The one-dimensional soft-Coulomb model of [Li–H–H–H]³⁺

Three electrons on a continuous line repel by w(r) = 1/√(r² + 2.25), in atomic units. Fixed nuclei of charges 3, 1, 1 and 1 at x = −4.5, −1.5, 1.5 and 4.5 attract each with v(x) = −3/√((x + 4.5)² + 2.25) − 1/√((x + 1.5)² + 2.25) − 1/√((x − 1.5)² + 2.25) − 1/√((x − 4.5)² + 2.25). E is the lowest doublet. Nuclear repulsion is not included.

Bounds, including those on v, orbital energies and Onsager's cost, are rounded outwards (lower ones down, upper ones up). Gaps and the percentage recovered come from the printed numbers.

Cutting the line at ±13 with Neumann conditions can only lower E, and v ≥ −0.560 outside. With one, two or three electrons out there, their repulsion dropped and the rest bounded as below, the energy is at least −3.973 − 0.560 = −4.533, −2.242 − 2 × 0.560 = −3.362 or −3 × 0.560 = −1.680. So a lower bound for |x| < 13 holds on the whole line, up to −4.533.

At the nuclei, v(−4.5) = −2 − 1/√11.25 − 1/√38.25 − 1/√83.25 = −2.569, v(−1.5) = −3/√11.25 − 2/3 − 1/√11.25 − 1/√38.25 = −2.021, v(1.5) = −3/√38.25 − 1/√11.25 − 2/3 − 1/√11.25 = −1.748 and v(4.5) = −3/√83.25 − 1/√38.25 − 1/√11.25 − 2/3 = −1.455. Inside the cuts, orbitals 1 to 4 have energies of at least −2.242, −1.828, −1.594, −1.400. Dropping w gives E ≥ −2 × 2.242 − 1.828 = −6.312.

Onsager: w is positive definite, so the three electrons with countercharges 1.5, 0.7, 0.5 and 0.2 at −4.5, −1.5, 1.5 and 4.5 have energy ≥ 0, self-terms included. In place of their repulsion, v becomes −1.5/√((x + 4.5)² + 2.25) − 0.3/√((x + 1.5)² + 2.25) − 0.5/√((x − 1.5)² + 2.25) − 0.8/√((x − 4.5)² + 2.25), at a cost of ½(3 + 1.5² + 0.7² + 0.5² + 0.2²)w(0) + 1.5w(3) + 0.89w(6) + 0.3w(9) ≤ 2.634. The new levels inside the cuts give E ≥ −2 × 1.036 − 0.840 − 2.634 = −5.546, recovering 71% of w's effect (about 1.08).

A preliminary trial state gives E ≤ −5.22. Bazley's inequality w ≥ P[P(w + c)⁻¹P]⁻¹P − c holds for any projection P and shift c > 0. If P keeps the orbital products with energy under the cutoff −5.22 + 3c, all others stay at or above −5.22, and a finite matrix gives the bound. Projected singly, the pairs in the orbitals (1,1,2), even or odd under exchange, would trade means for harmonic means:
pair | number | ⟨w⟩ | 1/⟨1/(w + 0.05)⟩ − 0.05
(1,1) even | 1 | 0.532 | 0.502
(1,2) odd | 1.5 | 0.385 − 0.051 ≈ 0.334 | 0.302
(1,2) even | 0.5 | 0.385 + 0.051 ≈ 0.436 | 0.376
First order is about −6.312 + 0.532 + 1.5 × 0.334 + 0.5 × 0.436 ≈ −5.061. The cutoff −5.07 keeps 21 doublets and gives −5.237. The best trial state's main configurations in the first eight orbitals have these uncertified weights.
orbitals | energy | in that matrix's lowest state | in the best trial state
(1,1,3) | −2 × 2.242 − 1.594 = −6.078 | 0.4589 | 0.4557
(1,1,2) | −2 × 2.242 − 1.828 = −6.312 | 0.4424 | 0.4429
(1,1,4) | −2 × 2.242 − 1.400 = −5.884 | 0.0825 | 0.0799
(1,2,3) | −2.242 − 1.828 − 1.594 = −5.664 | 0.0066 | 0.0057
(1,2,4) | −2.242 − 1.828 − 1.400 = −5.470 | 0.0033 | 0.0041
(2,2,3) | −2 × 1.828 − 1.594 = −5.250 | 0.0022 | 0.0031
(1,3,4) | −2.242 − 1.594 − 1.400 = −5.236 | 0.0015 | 0.0022
all others | – | 0.0026 | 0.0064

Rayleigh–Ritz with walls at ±13 gives upper bounds, and gaps are relative to w's effect, 1.08.
c | cutoff | Neumann states | lower | upper | gap | time
0.05 | −5.07 | 21 | −5.237 | −5.223 | 1.3% | 70 ms
0.2 | −4.62 | 52 | −5.2303 | −5.2267 | 0.33% | 0.11 s
0.5 | −3.72 | 180 | −5.22853 | −5.22787 | 0.061% | 0.13 s
1 | −2.22 | 759 | −5.228136 | −5.228041 | 0.0088% | 0.66 s
With fewer states, Neumann cuts at ±6 give −5.362 inside but only −6.001 outside, and walls there give −5.081. Neumann cuts at ±9 give −5.229 inside and −4.905 outside, and walls there give −5.227. Altogether −5.228136 ≤ E ≤ −5.228041.

Moving the four nuclei gives:
spacings | nuclear repulsion | that plus E
2, 2, 2 | 5w(2) + 4w(4) + 3w(6) = 3.4214 | [−2.51821, −2.51809]
2.5, 2.5, 2.5 | 5w(2.5) + 4w(5) + 3w(7.5) = 2.8735 | [−2.67176, −2.67165]
3, 3, 3 | 5w(3) + 4w(6) + 3w(9) = 2.4662716 | [−2.761865, −2.761769]
3.5, 3.5, 3.5 | 5w(3.5) + 4w(7) + 3w(10.5) = 2.1547 | [−2.81744, −2.81714]
4.5, 4.5, 4.5 | 5w(4.5) + 4w(9) + 3w(13.5) = 1.7134 | [−2.88019, −2.87985]
The total falls at each step outwards.